Two-photon Rabi model with a Kerr term: can a converged truncation be trusted?

A doublet (σz = ±1, σ₊ = σ₋† = |↑⟩⟨↓|) couples to an untruncated oscillator a. In units of a's quantum,
H = a†a + 4σz + 0.0005a†²a² + 0.52(a² + a†²)(σ₊ + σ₋).
Among the states that H connects to |1,↓⟩ (one quantum), the lowest level seems to settle when a few are kept. Is that plateau the sector's ground energy?

Bounds are rounded outwards (lower ones down, upper ones up). Gaps and percentages come from the printed numbers, and the percentage for the plateau is rounded up.

a²σ₊ annihilates |1,↓⟩, and a†²σ₊ and a†²σ₋ alternately generate |1,↓⟩, |3,↑⟩, |5,↓⟩, |7,↑⟩, |9,↓⟩, …. In this chain d(n) = ⟨n|H|n⟩ and β(n) = ⟨n−1|H|n⟩², counting sites from 0.
|4j+1,↓⟩: d(2j) = (4j+1) − 4 + 0.0005(4j+1)(4j) = 0.008j² + 4.002j − 3, β(2j) = 0.2704(4j+1)(4j).
|4j+3,↑⟩: d(2j+1) = (4j+3) + 4 + 0.0005(4j+3)(4j+2) = 0.008j² + 4.01j + 7.003, β(2j+1) = 0.2704(4j+3)(4j+2).
Thus d = −3, 7.003, 1.01, 11.021, 5.036, 15.055, 9.078, 19.105, … and β = 0, 1.6224, 5.408, 11.3568, 19.4688, 29.744, 42.1824, 56.784, ….

Cut after sites 1, 2, 3, 4, 6 and 8, the chain gives the upper bounds −3.15964, −3.18238, −3.18863, −3.19031, −3.19106 and −3.19116.

Further along, a flat wave of alternating sign has about this energy:
n | (d(n) + d(n+1))/2 | β(n+1) | β(n+2) | mean d minus both √β
2 | 6.0155 | 11.3568 | 19.4688 | −1.77
4 | 10.0455 | 29.744 | 42.1824 | −1.90
10 | 22.2315 | 136.8224 | 162.24 | −2.20
20 | 42.8615 | 488.3424 | 535.392 | −2.38
40 | 85.3215 | 1840.3424 | 1930.656 | −1.52
100 | 222.3015 | 11088.0224 | 11308.128 | 10.7
200 | 482.6015 | 43806.4224 | 44242.848 | 63.0
400 | 1123.2015 | 174139.2224 | 175008.288 | 288

For any weight q > 0, a link can lower the energy by at most qψ(n)² + (β/q)ψ(n−1)², by a completed square. So H ≥ diag R, with R(n) = d(n) − q(n) − β(n+1)/q(n+1) and q(0) = 0. The weights q(2j) = 0.5(4j+1) and q(2j+1) = 0.52(4j+3) give, for n ≥ 1,
R(2j) = 0.008j² + 4.002j − 3 − 0.5(4j+1) − 0.52(4j+2) = 0.008j² − 0.078j − 4.54,
R(2j+1) = 0.008j² + 4.01j + 7.003 − 0.52(4j+3) − 0.5408(4j+4) = 0.008j² − 0.2332j + 3.2798.
So the lowest energy is E ≥ R(10) = −4.73.

Now keep up to 37 sites exact. Positive Schur pivots on those sites prove each lower bound. With S = d(0) − E ≈ 0.191:
last site kept | lower (pivots) | upper (chain cut there) | gap/S | time
4 | −4.73 (tail) | −3.19 | 8.1 | 4 ms
8 | −4.73 (tail) | −3.19 | 8.1 | 4 ms
14 | −4.66 (tail) | −3.19 | 7.7 | 5 ms
21 | −4.43 (tail) | −3.19 | 6.5 | 5 ms
28 | −3.91 (tail) | −3.19 | 3.8 | 6 ms
36 | −3.1911864230 | −3.1911864229 | 5.2e-10 | 9 ms
(tail): set by the least R further out.

So the plateau is the lowest level, to within 0.02% of S. The last trial state peaks on site 0, |1,↓⟩, with ⟨a†a⟩ ≈ 1.10 and ⟨σz⟩ ≈ −0.954 (uncertified). The first bound is short by 806% of S.